Handy–Bessis bounds for the potential 2/r⁶ − 1/r + r² (three dimensions, ℓ = 0)

A particle in three dimensions has H = ½p² + V(r), with V = 2/r⁶ − 1/r + r² and ħ = m = 1. Its angular momentum is ℓ = 0. Bound the lowest level of this sector, E₀.

Bounds, including derived ones, are rounded outwards (lower ones down, upper ones up). Widths come from the printed numbers.

The reduced radial function u obeys −0.5u″ + Uu = Eu, with U = V, and vanishes at the origin faster than any power. The lowest state has no node, so μₜ = ∫rᵗu dr are the moments of a positive measure. For a test function h, (H − E)h = R with
  R = −0.5h″ + (r² − r⁻¹ + 2r⁻⁶ − E)h.
At E = E₀, ∫Ru dr = 0. Taking h = rᵗ for any integer t gives
  μₜ₊₂ − Eμₜ − μₜ₋₁ − 0.5t(t − 1)μₜ₋₂ + 2μₜ₋₆ = 0
With μ₀ = 1, in terms of E, μ₁, μ₋₁, μ₂, μ₋₂, μ₃, μ₋₃ and μ₋₄,
  μ₋₆ = 0.5E + 0.5μ₋₁ − 0.5μ₂
  μ₋₇ = −0.5μ₁ + 0.5Eμ₋₁ + 0.5μ₋₂ + 0.5μ₋₃
  μ₋₅ = 0.5 + 0.5Eμ₁ − 0.5μ₃
  μ₋₈ = −0.5 + 0.5Eμ₋₂ + 0.5μ₋₃ + 1.5μ₋₄

Their Hankel matrix must be positive, also when weighted by r. Where that fails, some h has R > 0, which the integral above forbids at E₀. At E = 2.6,
  h = r³ − 6r² + 12r − 8.3 + 2r⁻¹
  h″ = 6r − 12 + 4r⁻³
  R = r⁵ − 6r⁴ + 9.4r³ + 6.3r² − 26.2r + 15.58 + 3.1r⁻¹ − 2r⁻² − 12r⁻⁴ + 24r⁻⁵ − 16.6r⁻⁶ + 4r⁻⁷
R is positive for r > 0, with minimum 0.056 at r ≈ 1.32. As h > 0 too, the local energy E + R/h exceeds E, and E₀ > 2.6 (Barta).
At E = 3.9,
  h = r⁴ − 10.5r³ + 42r² − 78.9r + 70.9 − 30.2r⁻¹ + 5r⁻²
  h″ = 12r² − 63r + 84 − 60.4r⁻³ + 30r⁻⁴
  R = r⁶ − 10.5r⁵ + 38.1r⁴ − 38.95r³ − 88.4r² + 267.01r − 234.61 + 46.88r⁻¹ + 12.7r⁻² + 4.2r⁻³ + 69r⁻⁴ − 157.8r⁻⁵ + 141.8r⁻⁶ − 60.4r⁻⁷ + 10r⁻⁸
R is positive for r > 0, with minimum 0.022 at r ≈ 1.03. Here h changes sign at r ≈ 0.669 and 2.66. Kept only where h < 0, so that hR < 0, the test function is a trial state of energy below E, so E₀ < 3.9.
The table has the best bounds found as more moments are used, each with an exactly checked h. Diagonalization guides the search for E. The interval's width is relative to the first excitation energy in this sector, E₁ − E₀ ≈ 3.46.

moments | matrix size | E₀ | width | seconds
r⁻⁵ to r³ | 5 | ≥ 1.2 | — | 0.02
r⁻⁶ to r⁴ | 6 | ≥ 1.2 | — | 0.03
r⁻⁷ to r⁵ | 7 | ≥ 2.8 | — | 0.03
r⁻⁸ to r⁶ | 8 | [2.8, 3.75] | 0.27 | 0.04
r⁻⁹ to r⁷ | 9 | [3.34, 3.75] | 0.12 | 0.06
r⁻¹¹ to r⁹ | 11 | [3.414, 3.454] | 0.012 | 0.08
r⁻¹³ to r¹¹ | 13 | [3.4387, 3.4417] | 8.7×10⁻⁴ | 0.1
r⁻¹⁵ to r¹³ | 15 | [3.44083, 3.44121] | 1.1×10⁻⁴ | 0.2
r⁻¹⁷ to r¹⁵ | 17 | [3.440959, 3.440985] | 7.5×10⁻⁶ | 0.3
r⁻²¹ to r¹⁹ | 21 | [3.44096550, 3.44096571] | 6.1×10⁻⁸ | 0.6

With moments from r⁻¹¹ to r⁹: without the matrix weighted by r, only E₀ ≥ 2.6 is found.

E₀ is concave in the coefficient of r² in V, with slope ⟨r²⟩. The same method gives E₀ ≥ 3.1894047 at 0.9 and E₀ ≥ 3.6844103 at 1.1. The chords to E₀ ≤ 3.44096571 at 1 put ⟨r²⟩ in [2.434, 2.516], and diagonalization gives 2.473.

Let E* be the lowest level for ℓ = 1. With test functions h,
  R = −0.5h″ + (r² − r⁻¹ + r⁻² + 2r⁻⁶ − E)h
  μₜ₊₂ − Eμₜ − μₜ₋₁ − 0.5(t + 1)(t − 2)μₜ₋₂ + 2μₜ₋₆ = 0
  μ₋₆ = 0.5E + 0.5μ₋₁ − 0.5μ₂ − 0.5μ₋₂
  μ₋₇ = −0.5μ₁ + 0.5Eμ₋₁ + 0.5μ₋₂
  μ₋₅ = 0.5 + 0.5Eμ₁ − 0.5μ₋₁ − 0.5μ₃
At E = 3.2,
  h = r³ − 7r² + 16r − 12.6 + 3.4r⁻¹
  h″ = 6r − 14 + 6.8r⁻³
  R = r⁵ − 7r⁴ + 12.8r³ + 8.8r² − 42.8r + 24.32 + 17.72r⁻¹ − 16r⁻² + 2r⁻³ − 14r⁻⁴ + 32r⁻⁵ − 25.2r⁻⁶ + 6.8r⁻⁷
R is positive for r > 0, with minimum 0.047 at r ≈ 1.31. Also h > 0, so E* > 3.2.
At E = 4.4,
  h = r⁴ − 11r³ + 46r² − 90r + 83.48 − 36.2r⁻¹ + 6r⁻²
  h″ = 12r² − 66r + 92 − 72.4r⁻³ + 36r⁻⁴
  R = r⁶ − 11r⁵ + 41.6r⁴ − 42.6r³ − 112.92r² + 335.8r − 271.312 − 14.2r⁻¹ + 95.28r⁻² − 28r⁻³ + 80r⁻⁴ − 180r⁻⁵ + 166.96r⁻⁶ − 72.4r⁻⁷ + 12r⁻⁸
R is positive for r > 0, with minimum 0.020 at r ≈ 2.16. Here h changes sign at r ≈ 0.711 and 2.87, so E* < 4.4.
Moments from r⁻²¹ to r¹⁹ put E* in [3.93612779, 3.93612812], and E* − E₀ in [0.49516208, 0.49516262].